A ladder of bounds on the lowest ¹A′, ³A′ and ³A″ levels of LiHeH⁴⁺ (isosceles triangle with apex angle 120°, R = 0.8 bohr)

Two electrons move in the continuum around fixed nuclei: Li and H are each a distance R from He, at an angle of 120°, where R = 0.8. In atomic units Ĥ = h₁ + h₂ + 1/r₁₂, with h = −∇²/2 − 3/r_Li − 2/r_He − 1/r_H. Energies omit the nuclear repulsion, 2/0.8 + 6/0.8 + 3/1.386 ≈ 12.165. The point group is Cs, with Li at (0.48, 0, 0), He at (−0.30, −0.19, 0) and H at (−0.85, 0.38, 0). In each of the sectors ¹A′ (totally symmetric), ³A′ and ³A″ (transforming like z), the levels are E₀ ≤ E₁ ≤ …, with each multiplet counted once. Enclose E₀.

Bounds are rounded outwards (lower ones and ρ down, upper ones up). Percentage gaps come from the printed numbers.

The simplest bound unites the centres. With the hydrogen-like g_A = −∇²/2 − 6/r_A, h = (1/2)g_Li + (1/3)g_He + (1/6)g_H, so dropping the repulsion and filling each g's shells gives at least −36 for singlets (1s²) and −22.5 for triplets (1s 2s). The states of h below −1.39 are counted by the eigenvalues above 1 of its Birman–Schwinger kernel. Expanding that in 1518 Sturmians, with a bound on the rest, shows that eigenvalue number 15 is at most 0.953, so there are only 14: 10×a′ + 4×a″. Gaussian orbitals |i⟩ approximate those, and 5×a′ + 2×a″ more allow for correlation. Bounds on their residuals prove h ≥ Σ eᵢ|i⟩⟨i| − 1.39(1 − P), where P projects on all 21. These are the main ones used below, with their radius about the centre of charge, their mean inverse distance from each kind of centre (which shows where they sit) and their e:

orbital | √⟨r²⟩ | ⟨1/r_Li⟩ | ⟨1/r_He⟩ | ⟨1/r_H⟩ | e
1a′ | 0.636 | 2.71 | 1.71 | 0.87 | −8.065
2a′ | 0.868 | 1.61 | 1.92 | 1.29 | −5.207
3a′ | 1.18 | 0.99 | 1.10 | 1.03 | −3.601
1a″ | 1.21 | 1.01 | 1.00 | 0.76 | −3.420
4a′ | 1.6 | 0.87 | 0.85 | 0.65 | −2.896
5a′ | 1.7 | 0.85 | 0.78 | 0.93 | −2.336
2a″ | 1.9 | 0.66 | 0.66 | 0.65 | −2.010
3a″ | 2.1 | 0.57 | 0.59 | 0.53 | −1.837
4a″ | 2.7 | 0.51 | 0.51 | 0.43 | −1.671

¹A′ has 15·16/2 (a′⊗a′) + 6·7/2 (a″⊗a″) = 141 configurations. ³A′ has 15·14/2 (a′⊗a′) + 6·5/2 (a″⊗a″) = 120 configurations. ³A″ has 15·6 (a′⊗a″) = 90 configurations. Without repulsion a configuration has its bare energy, the sum of its e. A state with an electron outside P is only known to lie above −8.065 − 1.39 = −9.455, a ceiling on every bound from these orbitals. Bazley's projection restores part of the repulsion: by Cauchy–Schwarz, 1/r₁₂ is at least the operator that is (Q r₁₂ Q)⁻¹ on a set Q of configurations and 0 elsewhere, so that replacement lowers every level.

Alone in Q, a configuration is lifted by 1/⟨r₁₂⟩, which is less than its true ⟨1/r₁₂⟩, while the others stay at their bare energies. The lowest few are:

sector | configuration | bare | ⟨r₁₂⟩ | bare + 1/⟨r₁₂⟩ | ⟨1/r₁₂⟩
¹A′ | (1a′)² | −8.065 − 8.065 = −16.130 | 0.7483 | −14.79 | 1.79
¹A′ | 1a′ 2a′ | −8.065 − 5.207 = −13.272 | 0.8652 | −12.12 | 1.63
¹A′ | 1a′ 3a′ | −8.065 − 3.601 = −11.666 | 1.190 | −10.83 | 1.10
¹A′ | 1a′ 4a′ | −8.065 − 2.896 = −10.961 | 1.574 | −10.33 | 0.884
³A′ | 1a′ 2a′ | −8.065 − 5.207 = −13.272 | 1.166 | −12.41 | 0.988
³A′ | 1a′ 3a′ | −8.065 − 3.601 = −11.666 | 1.321 | −10.91 | 0.887
³A′ | 1a′ 4a′ | −8.065 − 2.896 = −10.961 | 1.618 | −10.34 | 0.728
³A′ | 1a′ 5a′ | −8.065 − 2.336 = −10.401 | 1.777 | −9.84 | 0.684
³A″ | 1a′ 1a″ | −8.065 − 3.420 = −11.485 | 1.316 | −10.73 | 0.893
³A″ | 1a′ 2a″ | −8.065 − 2.010 = −10.075 | 1.876 | −9.54 | 0.635
³A″ | 1a′ 3a″ | −8.065 − 1.837 = −9.902 | 2.028 | −9.41 | 0.575
³A″ | 1a′ 4a″ | −8.065 − 1.671 = −9.736 | 2.561 | −9.35 | 0.485

With Q made of all configurations of the lowest orbitals (16 s in all), each sector's first two levels are bounded as follows:

orbitals | size of Q in ¹A′ | E₀ ≥ | E₁ ≥ | size of Q in ³A′ | E₀ ≥ | E₁ ≥ | size of Q in ³A″ | E₀ ≥ | E₁ ≥
1 | 1 | −14.794 | −13.272 | 0 | −13.272 | −11.666 | 0 | −11.485 | −10.075
2 | 3 | −14.749 | −12.075 | 1 | −12.415 | −11.666 | 0 | −11.485 | −10.075
3 | 6 | −14.742 | −12.072 | 3 | −12.413 | −10.961 | 0 | −11.485 | −10.075
4 | 7 | −14.737 | −12.072 | 3 | −12.413 | −10.961 | 3 | −10.725 | −10.075
6 | 16 | −14.701 | −12.032 | 10 | −12.386 | −10.896 | 5 | −10.716 | −10.075
9 | 31 | −14.697 | −12.014 | 22 | −12.379 | −10.891 | 14 | −10.709 | −9.902
14 | 65 | −14.686 | −12.012 | 51 | −12.375 | −10.871 | 40 | −10.688 | −9.535
17 | 93 | −14.665 | −11.946 | 76 | −12.357 | −10.864 | 60 | −10.683 | −9.505
21 | 141 | −14.576 | −11.887 | 120 | −12.328 | −10.833 | 90 | −10.651 | −9.502

For a normalized ψ of K symmetrized correlated Gaussians, λ = ⟨Ĥ⟩ is an upper bound and r = (Ĥ − λ)ψ is the residual. If λ < ρ ≤ E₁, then (Ĥ − E₀)(Ĥ − ρ) ≥ 0, which gives Temple's E₀ ≥ λ − ‖r‖²/(ρ − λ). Even with half its kinetic energy, h is certified to stay above −12.8. So with T the electrons' kinetic energy and any s > 0, Ĥ + c ≥ (T + s)/2 for c = 25.6 + s/2. Dividing the product by Ĥ + c discounts the residual's short wavelengths, and gives the weighted bound E₀ ≥ λ − μ(ρ + c)/(ρ − λ) for a certified μ ≥ 2⟨r|(T + s)⁻¹|r⟩. Both norms are rounded up far enough to cover the rounding of λ.

¹A′ has ρ = −11.887, s = 5 and c = 28.1:

K | λ | ‖r‖² | μ | Temple's bound | weighted bound | seconds
4 | −14.312 | 27.0 | 0.273 | −25.5 | −16.138 | 0.2
8 | −14.420 | 19.8 | 0.105 | −22.24 | −15.093 | 0.5
16 | −14.457 | 11.3 | 0.0246 | −18.86 | −14.613 | 1.2
32 | −14.4662 | 6.25 | 0.00492 | −16.89 | −14.4972 | 2.2
64 | −14.46800 | 1.97 | 0.000612 | −15.232 | −14.47185 | 5.6
128 | −14.468216 | 0.979 | 6.10×10⁻⁵ | −14.848 | −14.468600 | 16
256 | −14.4682366 | 0.378 | 7.49×10⁻⁶ | −14.615 | −14.4682837 | 56

In the last row ρ − λ = 2.5812366, so the weighted bound subtracts 7.49×10⁻⁶·16.213/2.5812366 ≤ 0.0000471.

³A′ has ρ = −10.833, s = 5 and c = 28.1:

K | λ | ‖r‖² | μ | Temple's bound | weighted bound | seconds
4 | −12.081 | 26.0 | 0.321 | −33.0 | −16.523 | 0.2
8 | −12.217 | 23.3 | 0.178 | −29.1 | −14.438 | 0.5
16 | −12.289 | 11.9 | 0.0364 | −20.47 | −12.721 | 0.9
32 | −12.3037 | 6.41 | 0.00685 | −16.67 | −12.3842 | 1.8
64 | −12.3063 | 2.95 | 0.00103 | −14.31 | −12.3184 | 5.3
128 | −12.30677 | 1.19 | 0.000112 | −13.115 | −12.30809 | 16
256 | −12.306816 | 0.457 | 1.33×10⁻⁵ | −12.617 | −12.306972 | 56

In the last row ρ − λ = 1.473816, so the weighted bound subtracts 1.33×10⁻⁵·17.267/1.473816 ≤ 0.000156.

³A″ has ρ = −9.502, s = 5 and c = 28.1:

K | λ | ‖r‖² | μ | Temple's bound | weighted bound | seconds
4 | −10.503 | 17.1 | 0.194 | −27.6 | −14.108 | 0.3
8 | −10.595 | 9.90 | 0.0542 | −19.66 | −11.518 | 0.7
16 | −10.622 | 5.95 | 0.0143 | −15.94 | −10.860 | 1.6
32 | −10.6285 | 2.87 | 0.00311 | −13.18 | −10.6799 | 3.6
64 | −10.6297 | 1.31 | 0.000635 | −11.80 | −10.6402 | 8.7
128 | −10.62999 | 0.529 | 0.000140 | −11.099 | −10.63230 | 25
256 | −10.630037 | 0.463 | 3.53×10⁻⁵ | −11.041 | −10.630619 | 87

In the last row ρ − λ = 1.128037, so the weighted bound subtracts 3.53×10⁻⁵·18.598/1.128037 ≤ 0.000582.

Here are the lower bounds together. In brackets is each one's gap to the best upper bound, relative to the ionization energy (the ion's ground energy, from a separate trial function, less this level's upper bound: −8.063 + 14.468 = 6.405 for ¹A′, −8.063 + 12.306 = 4.243 for ³A′, −8.063 + 10.630 = 2.567 for ³A″).

method | ¹A′ | ³A′ | ³A″
united centres | −36 (336%) | −22.5 (240%) | −22.5 (462%)
bare | −16.130 (26%) | −13.272 (23%) | −11.485 (33%)
Bazley, one configuration | −14.794 (5.1%) | −12.415 (2.5%) | −10.726 (3.7%)
Bazley, 21 orbitals | −14.576 (1.7%) | −12.328 (0.50%) | −10.651 (0.82%)
Temple | −14.615 (2.3%) | −12.617 (7.3%) | −11.041 (16%)
weighted | −14.4682837 (0.00074%) | −12.306972 (0.0037%) | −10.630619 (0.023%)
E₀ ∈ | [−14.4682837, −14.4682366] | [−12.306972, −12.306816] | [−10.630619, −10.630037]

³A′ − ¹A′ is in [2.1612646, 2.1614677], and the first row whose bound on ³A′ proves that order is "bare". ³A″ − ¹A′ is in [3.8376176, 3.8382467], and the first row whose bound on ³A″ proves that order is "bare". Adding at least 12.165 for the centres puts ¹A′ above −2.304, at least 4.918 above separated ground-state Li⁺ + He²⁺ + H⁺ (at most −(3 − 5/16)² ≤ −7.222, by a screened 1s² trial function). Adding at least 12.165 for the centres puts ³A′ above −0.142, at least 6.358 above separated ground-state Li²⁺ + He⁺ + H⁺ (−9/2 − 2 = −6.5). The lowest triplet is ³A′, as the same methods give ³A″ ≥ −10.630619. The last trial functions have these means, which are not bounds (Σ runs over the electrons, and equivalent centres are averaged):

state | kinetic energy | r₁₂ | 1/r₁₂ | Σ1/r_Li | Σ1/r_He | Σ1/r_H
¹A′ | 7.622 | 0.848 | 1.538 | 4.954 | 3.473 | 1.820
³A′ | 8.565 | 1.23 | 0.935 | 4.214 | 3.487 | 2.190
³A″ | 6.184 | 1.44 | 0.812 | 3.591 | 2.621 | 1.611